Ising model on the NbO net, with J₁, J₂, J₃ and J₄′

The infinite NbO net consists of the integer points (x, y, z) with one or two odd coordinates, with metric R² = x² + y² + z². Each site has a spin σ = ±1, and H = Σ J σᵢσⱼ, counting each pair once, with couplings labelled by symmetry class.

class | R² | example | pairs per site
1 | 1 | (1,0,0) to (1,1,0) | 2
2 | 2 | (1,0,0) to (0,1,0) | 4
3 | 3 | (1,1,0) to (0,0,1) | 4
4′ | 4 | (−1,0,0) to (1,0,0), no site at its midpoint | 1

Bound the ground-state energy per site, E₀, for (J₁, J₂, J₃, J₄′) = (−10, 8, −4, 9), (3, 1, 1, 2), (5, 3, 1, −1), (−2, 2, 1, 1) and (4, 2, −2, 1).

With spatial averages C = ⟨σᵢσⱼ⟩, the energy per site is E = 2J₁C₁ + 4J₂C₂ + 4J₃C₃ + J₄′C₄′. An inequality that holds in every state of a small cluster can be averaged over all the cluster's symmetry images. That makes it a linear constraint on these moments in any configuration, periodic or not. Below, a, b, c, … are the values on a cluster's sites, in order, and brackets give the classes of their pairs. Each step adds a constraint that the last optimum violates, and minimizes E again. The steps were picked from a wider search, with the final certificate known.

For (−10, 8, −4, 9), E = −20C₁ + 32C₂ − 16C₃ + 9C₄′. Term by term, E ≥ −77 at the moments (C₁, C₂, C₃, C₄′) = (1, −1, 1, −1).
On the equilateral triangle a (1,0,0), b (0,1,0), c (0,0,1) [all pairs in class 2], ⟨(a+b+c)²⟩ = 3 + 6C₂ ≥ 1, as the sum is odd, so L₁ = 1 + 3C₂ ≥ 0. It was −2 at the last optimum; now linear programming gives E ≥ −167/3 at (1, −1/3, 1, −1).
On the triangle a (−1,0,0), b (1,0,0), c (0,1,1) [ac, bc in class 3; ab in 4′], (a+b−c)² ≥ 1 gives L₂ = 1 − 2C₃ + C₄′ ≥ 0. It was −2; now E ≥ −119/3 at (1, −1/3, 0, −1).
On (1,0,0), (0,1,0), (1,1,0) [ac, bc in 1; ab in 2], (a+b−c)² ≥ 1 gives L₃ = 1 − 2C₁ + C₂ ≥ 0. It was −4/3; now E ≥ −79/3 at (1/3, −1/3, 0, −1).
On (−1,0,0), (1,0,0), (0,1,0) [ac, bc in 2; ab in 4′], (a+b+c)² ≥ 1 gives L₄ = 1 + 2C₂ + C₄′ ≥ 0. It was −2/3; now E ≥ −77/3 at (1/3, −1/3, 1/3, −1/3).
On a (1,0,0), b (0,1,0), c (1,1,0), d (0,0,1), e (1,0,1) [ac, ae, bc, de in 1; ab, ad, bd, ce in 2; be, cd in 3], ⟨(a+b−c+d−e)²⟩ = 5 − 8C₁ + 8C₂ − 4C₃ ≥ 1, so L₅ = 1 − 2C₁ + 2C₂ − C₃ ≥ 0. It was −2/3; now E ≥ −19 at (1/2, 0, 0, −1).
The certificate is E + 19 = 3L₂ + 6L₄ + 10L₅, in which no term is negative. From above, a search of periodic cells suggests σ = −1 only at (1,0,0), (0,1,0), (1,1,0), (2,1,0), (3,1,0), (0,0,1), (1,0,1), (0,1,1), (0,2,1), (0,3,1), (1,0,2), (1,0,3), with periods (2,2,2), (2,−2,2), (−2,2,2) (24-site cell). Per cell 12 of 48, 48 of 96, 48 of 96 and 24 of 24 pairs are antiparallel, which matches the optimum, so E₀ = −19.
Relative to the ordering energy (a uniformly random configuration’s energy minus this one’s), 19, the gap went 305%, 193%, 109%, 39%, 35%, 0, and dropping one constraint reopens it to 32% (L₂), 21% (L₄) or 35% (L₅). For general couplings the multipliers are (J₁ − 4J₃)/2 on L₂, J₁ + 2J₂ on L₄, −J₁ on L₅ and (4J₃ + 2J₄′ − 3J₁ − 4J₂)/2 on (1 + C₄′). Varying J₂ alone, the proof holds for 5 ≤ J₂ ≤ 8.

For (3, 1, 1, 2), E = 6C₁ + 4C₂ + 4C₃ + 2C₄′. With L₁ to L₅, E ≥ −12 at (−1, −1/3, −1, −1/3).
On the sites of L₃, (a+b+c)² ≥ 1 gives L₆ = 1 + 2C₁ + C₂ ≥ 0. It was −4/3; now E ≥ −9 at (−1/2, 0, −1, −1).
On the sites of L₂, (a+b+c)² ≥ 1 gives L₇ = 1 + 2C₃ + C₄′ ≥ 0. It was −2; now E ≥ −16/3 at (−1/3, −1/3, −1, 1).
On the sites of L₅, ⟨(a+b+c+d+e)²⟩ = 5 + 8C₁ + 8C₂ + 4C₃ ≥ 1, so L₈ = 1 + 2C₁ + 2C₂ + C₃ ≥ 0. It was −4/3; now E ≥ −5 at (−1/2, 0, 0, −1).
The certificate is E + 5 = 2L₆ + (3/2)L₇ + L₈ + (1/2)(1 + C₄′). Take σ = −1 only at (3,0,0), (0,1,0), (2,1,0), (1,2,0), (1,3,0), (0,0,1), (1,0,1), (2,1,1), (0,2,1), (1,1,2), (1,0,3), (0,1,3), with periods (2,2,2), (2,−2,2), (−2,2,2) (24-site cell). Per cell 36 of 48, 48 of 96, 48 of 96 and 24 of 24 pairs are antiparallel, which matches the optimum, so E₀ = −5.
Relative to the ordering energy, 5, the gap went 140%, 80%, 6.7%, 0, and dropping one constraint reopens it to 20% (L₆), 60% (L₇) or 6.7% (L₈). As C₂ = −L₆ − (1/2)L₇ + L₈ + (1/2)(1 + C₄′), any configuration within ε of E₀ has −(1/2)ε ≤ C₂ ≤ ε.

For (5, 3, 1, −1), E = 10C₁ + 12C₂ + 4C₃ − C₄′. With L₁ to L₈, E ≥ −7 at (−1/3, −1/3, 1/3, 1).
The certificate is E + 7 = L₁ + L₆ + 4L₈ + (1 − C₄′). Take σ = −1 only at (0,1,0), (0,0,1), (1,0,1), with periods (2,0,0), (0,2,0), (0,0,2) (6-site cell). Per cell 8 of 12, 16 of 24, 8 of 24 and 0 of 6 pairs are antiparallel, which matches the optimum, so E₀ = −7.
Relative to the ordering energy, 7, dropping one constraint reopens the gap to 7.1% (L₁), 9.5% (L₆) or 76% (L₈). The simpler choice of σ = −1 only where y + z ≡ 0 mod 2 (3-site cell) has moments (−1/3, −1/3, 1, 1), so the certificate's nonzero term is L₈ = 2/3, and it lies 4·(2/3) = 8/3 above the lower bound.

For (−2, 2, 1, 1), E = −4C₁ + 8C₂ + 4C₃ + C₄′. With L₁ to L₈, E ≥ −7 at (1/3, −1/3, −1, 1).
The certificate is E + 7 = 2L₁ + 2L₃ + L₇ + 2(1 + C₃). Take σ = −1 only where y ≡ 0 mod 2 (6-site cell). Per cell 4 of 12, 16 of 24, 24 of 24 and 0 of 6 pairs are antiparallel, which matches the optimum, so E₀ = −7.
Relative to the ordering energy, 7, dropping one constraint reopens the gap to 19% (L₃) or 19% (L₇). Dropping just L₁ costs nothing. For general couplings the multipliers are (J₁ + 4J₂)/3 on L₁, −J₁ on L₃, J₄′ on L₇ and 4J₃ − 2J₄′ on (1 + C₃). Varying J₄′ alone, the proof holds for 0 ≤ J₄′ ≤ 2.

For (4, 2, −2, 1), E = 8C₁ + 8C₂ − 8C₃ + C₄′. With L₁ to L₈, E ≥ −37/3 at (−1/3, −1/3, 1, 1).
The certificate is E + 37/3 = (4/3)L₁ + L₂ + 4L₆ + 6(1 − C₃). Take σ = −1 only where y + z ≡ 0 mod 2 (3-site cell). Per cell 4 of 6, 8 of 12, 0 of 12 and 0 of 3 pairs are antiparallel, which matches the optimum, so E₀ = −37/3.
Relative to the ordering energy, 37/3, dropping one constraint reopens the gap to 11% (L₂) or 22% (L₆). Dropping just L₁ costs nothing. As C₄′ = 1 + L₂ − 2(1 − C₃), and C₄′ ≤ 1 always, any configuration within ε of E₀ has 1 − (1/3)ε ≤ C₄′ ≤ 1.

The searches whose results were kept took 0.02 s, with candidate clusters and inequalities already listed.